Lower bounds from smaller clusters, for a biexciton with hole masses 8 and 1 and electron masses 8 and 1

Four point charges move in continuous three-dimensional space, with H = Σ pᵢ²/2mᵢ + Σᵢ<ⱼ qᵢqⱼ/rᵢⱼ and ħ = 1. Particles 1 to 4 have charges +1, −1, +1, −1 and masses 8, 8, 1, 1. E is the bottom of the spectrum, at zero total momentum. Labels such as 12 name groups of particles. Bound E by splitting H.

Bounds are rounded outwards (lower ones down, upper ones up). Gaps, and percentages of them, come from the printed numbers.

If H is split into pieces, E is at least the sum of their ground energies. An attraction −g/r with kinetic energy νk²/2, where the momentum k is conjugate to the separation, has the ground energy −g²/(2ν). An isolated pair has ν = 1/mᵢ + 1/mⱼ:
attracting pairs | g | ν | energy alone
12 | 1 | 0.25 | −2
14, 23 | 1 | 1.125 | −4/9
34 | 1 | 2 | −0.25

Drop the repulsions (13, 24) and divide each particle's kinetic energy equally among its attractions. Rounded down, the pairs get ν₁₂ = 0.125; ν₁₄ = ν₂₃ = 0.5625; ν₃₄ = 1, so E ≥ −½[1/0.125 + 2 × 1/0.5625 + 1/1] ≥ −6.2778. Better, particle 1 gives all to 12; 2 gives all to 12; 3 gives 0.67 to 23 and 0.33 to 34; 4 gives 0.67 to 14 and 0.33 to 34. Then ν₁₂ = 0.25; ν₁₄ = ν₂₃ = 0.67; ν₃₄ = 0.66, and E ≥ −½[1/0.25 + 2 × 1/0.67 + 1/0.66] ≥ −4.2502.

At zero total momentum p₁ can be eliminated, and any combination Σcₙpₙ with cⱼ − cᵢ = 1 (and c₁ = 0) is conjugate to the separation of i and j. A semidefinite program picks
k₁₂ = p₂ + 0.58p₃ + 0.42p₄, ν₁₂ = 0.246
k₁₄ = 0.04p₂ + 0.22p₃ + p₄, ν₁₄ = 0.803
k₂₃ = −0.04p₂ + 0.96p₃ + 0.18p₄, ν₂₃ = 0.803
k₃₄ = −0.01p₂ − 0.5p₃ + 0.5p₄, ν₃₄ = 1.008
To three decimals, Σνk² is 0.249p₂² + 1.114p₃² + 1.124p₄² + 0.248p₂·p₃ + 0.249p₂·p₄ + 0.247p₃·p₄, and twice the kinetic energy is 0.25p₂² + 1.125p₃² + 1.125p₄² + 0.25p₂·p₃ + 0.25p₂·p₄ + 0.25p₃·p₄. Unrounded, the latter minus the former is positive semidefinite. So E ≥ −½[1/0.246 + 2 × 1/0.803 + 1/1.008] ≥ −3.7739.

A triple can also keep part of a repulsion. Each takes a positive part of the kinetic form, which fixes its three ν (rounded here, with their shares of the isolated values; the rest of each is spent in triples that lack that pair). Its energy is at least inf (hφ)/φ for its Hamiltonian h and any φ > 0 (Barta). Here log φ is a polynomial of 255 terms in compactified distances, and Bernstein expansions verify the infimum. With optimized shares:
124 (and likewise 123): potential −0.5/r₁₂ − 0.87/r₁₄ + 0.86/r₂₄, with ν₁₂ = 0.1250 (50%), ν₁₄ = 0.3925 (35%), ν₂₄ = 0.1674 (15%). Its pair 12 alone would have −1.000, and the triple is above −1.00445.
234 (and likewise 134): potential −0.13/r₂₃ − 0.5/r₃₄ + 0.14/r₂₄, with ν₂₃ = 0.3829 (34%), ν₃₄ = 1.0000 (50%), ν₂₄ = 0.1822 (16%). Its pair 34 alone would have −0.1250, and the triple is above −0.12523.
So E ≥ −2 × 1.00445 − 2 × 0.12523 ≥ −2.2594.

Alternatively, keep all six forces. At each distance R of its nuclei, a hydrogen molecule's electrons lie above the clamped curve W(R), which includes 1/R and is bounded below separately. Let −ε(s) be the resulting lower bound on the nuclear motion sk²/2 + W, so that ε(0) = 1.1746. Let 2 and 4 play the molecule's electrons, with an inverse mass of at least a = 0.125, and keep only the relative motion of 1 and 3, whose inverse masses, rounded down, add up to ν = 1.125. Scaling gives s = ν/a ≥ 9, and E ≥ −ε/a = −1.0118/0.125 ≥ −8.0944. Better, give a share θ of the whole potential to this molecule, with a = 0.125, and the rest to a second, of opposite charges, in which 1 and 3 play the electrons, with inverse mass b = 0.125. What is left lets the nuclei vibrate with s = (1.125 − 2b)/a ≥ 7 and (1.125 − 2a)/b ≥ 7. So E ≥ −1.0118θ²/a − 1.0118(1 − θ)²/b, whose maximum, near θ = 0.500, is at least −4.0472. The value ε = 1.0118 isn't set by the well, but is all that is proved about W beyond R = 170.

From above, the separately calculated fragments 12 + 34 give E ≤ −2.2500, which 200 correlated Gaussians don't improve. Relative to that energy:
pieces | E ≥ | gap | seconds
pairs, equal shares | −6.2778 | 179% | –
pairs, tuned shares | −4.2502 | 89% | –
pairs, mixed momenta | −3.7739 | 68% | 0.03
triples | −2.2594 | 0.42% | 33
one hydrogen molecule | −8.0944 | 260% | –
two hydrogen molecules | −4.0472 | 80% | –
Thus −2.2594 ≤ E ≤ −2.2500, from the row for triples. Triples close 99% of the gap that pairs leave.

The rest is uncertified. The triples' own trial energies add up to −2.2500, so all of their gap could come from bounding them, and not from the splitting. With the repulsions dropped, the best triples would give about −3.69. The last column is the loss, relative to |E|, of the best splitting without that triple and its copies.
triple | loss without it
124 (×2) | 30%
234 (×2) | under 0.5%